The Neumann gap of a polyomino of 16 squares

· · A · · ·
B C D · · ·
E F G H I J
K · L M · N
O · · · · ·
P · · · · ·

With ∂ψ/∂n = 0 on the boundary of these 16 unit squares, the continuum −∇² has λ₁ = 0. Bound λ₂. Where does the comparison with a graph lose?

Bounds are rounded outwards (lower ones down, upper ones up). Widths come from the printed bounds.

Let m be the mean of ψ on a square. Over adjacent pairs, Σ(m − m′)² ≤ ∫|∇ψ|², and the variance within the squares is at most ∫|∇ψ|²/π². Adding the variances between and within them gives 1/λ₂ ≤ 1/a + 1/π², where a is the gap of the squares' graph Laplacian.

Dropping BE, CF and LM leaves a tree. Join every pair of squares by its path. By Cauchy–Schwarz, 16/a is at most the largest total length of the paths through one link.

link | smaller side | sizes | each side's summed distances to it | total length
FG | EFKOP | 5, 11 | 10, 21 | 5×11 + 11×10 + 5×21 = 270
GH | HIJMN | 5, 11 | 7, 24 | 5×11 + 11×7 + 5×24 = 252
EF | EKOP | 4, 12 | 6, 32 | 4×12 + 12×6 + 4×32 = 248
EK | KOP | 3, 13 | 3, 44 | 3×13 + 13×3 + 3×44 = 210
DG | ABCD | 4, 12 | 4, 28 | 4×12 + 12×4 + 4×28 = 208
HI | IJN | 3, 13 | 3, 36 | 3×13 + 13×3 + 3×36 = 186
KO | OP | 2, 14 | 1, 57 | 2×14 + 14×1 + 2×57 = 156
IJ | JN | 2, 14 | 1, 49 | 2×14 + 14×1 + 2×49 = 140
CD | BC | 2, 14 | 1, 41 | 2×14 + 14×1 + 2×41 = 124
OP | P | 1, 15 | 0, 71 | 15 + 71 = 86
JN | N | 1, 15 | 0, 63 | 15 + 63 = 78
BC | B | 1, 15 | 0, 55 | 15 + 55 = 70
AD | A | 1, 15 | 0, 43 | 15 + 43 = 58
HM | M | 1, 15 | 0, 41 | 15 + 41 = 56
GL | L | 1, 15 | 0, 35 | 15 + 35 = 50

So a ≥ 8/135 and λ₂ ≥ 0.0589. The full Laplacian has the diagonal (1, 2, 3, 3, 3, 3, 4, 3, 2, 2, 2, 2, 2, 1, 2, 1). With 0.112 taken off it, the pivots are 0.888, 1.89, 2.36, 1.34, 2.20, 1.57, 1.85, 2.35, 1.46, 1.20, 0.946, 0.961, −0.906, 0.308, 1.13, 0.0019. Only M's is negative, so a > 0.112 and λ₂ ≥ 0.110. From above, try a bilinear ψ with these corner values:

  ·   ·   1   1   ·   ·   ·
  6   4   1   0   ·   ·   ·
  7   5   1  −4 −12 −17 −20
 12   9  −1  −6 −10 −19 −21
 17  18  −5  −6  −8 −21 −21
 22  22   ·   ·   ·   ·   ·
 24  24   ·   ·   ·   ·   ·

Summed from A to P, ∫|∇ψ|² = (4 + 30 + 76 + 94 + 160 + 336 + 174 + 232 + 310 + 52 + 316 + 94 + 64 + 16 + 124 + 24)/6 = 351, ∫ψ² = (22 + 1104 + 310 + 52 + 2530 + 600 + 312 + 2416 + 7720 + 13366 + 7210 + 772 + 2056 + 15136 + 14104 + 19056)/36 = 14461/6 and ∫ψ = 1/4. Without its mean, ψ gives λ₂ ≤ 0.146. On triangles of diameter h, Crouzeix–Raviart elements with Liu's correction, and conforming linear ones, give these lower and upper bounds:

h | edges | lower | upper | width/upper | time
1 | 110 | 0.119 | 0.148 | 20% | 10 ms
1/2 | 412 | 0.127 | 0.139 | 8.6% | 20 ms
1/4 | 1592 | 0.1304 | 0.1348 | 3.3% | 40 ms
1/8 | 6256 | 0.1316 | 0.1334 | 1.3% | 0.3 s (also bounding λ₃ to λ₆)

Test each step on an accurate normalized trial state, of energy 0.1325 (uncertified). Its Σ(m − m′)² is 0.113, which is 85% of that energy. Its means carry 99.0% of the norm, and their Rayleigh quotient on the graph is 0.114, against a ≈ 0.112. The largest jumps in m are 0.13 at HI, 0.12 at EK, 0.12 at FG and 0.12 at GH.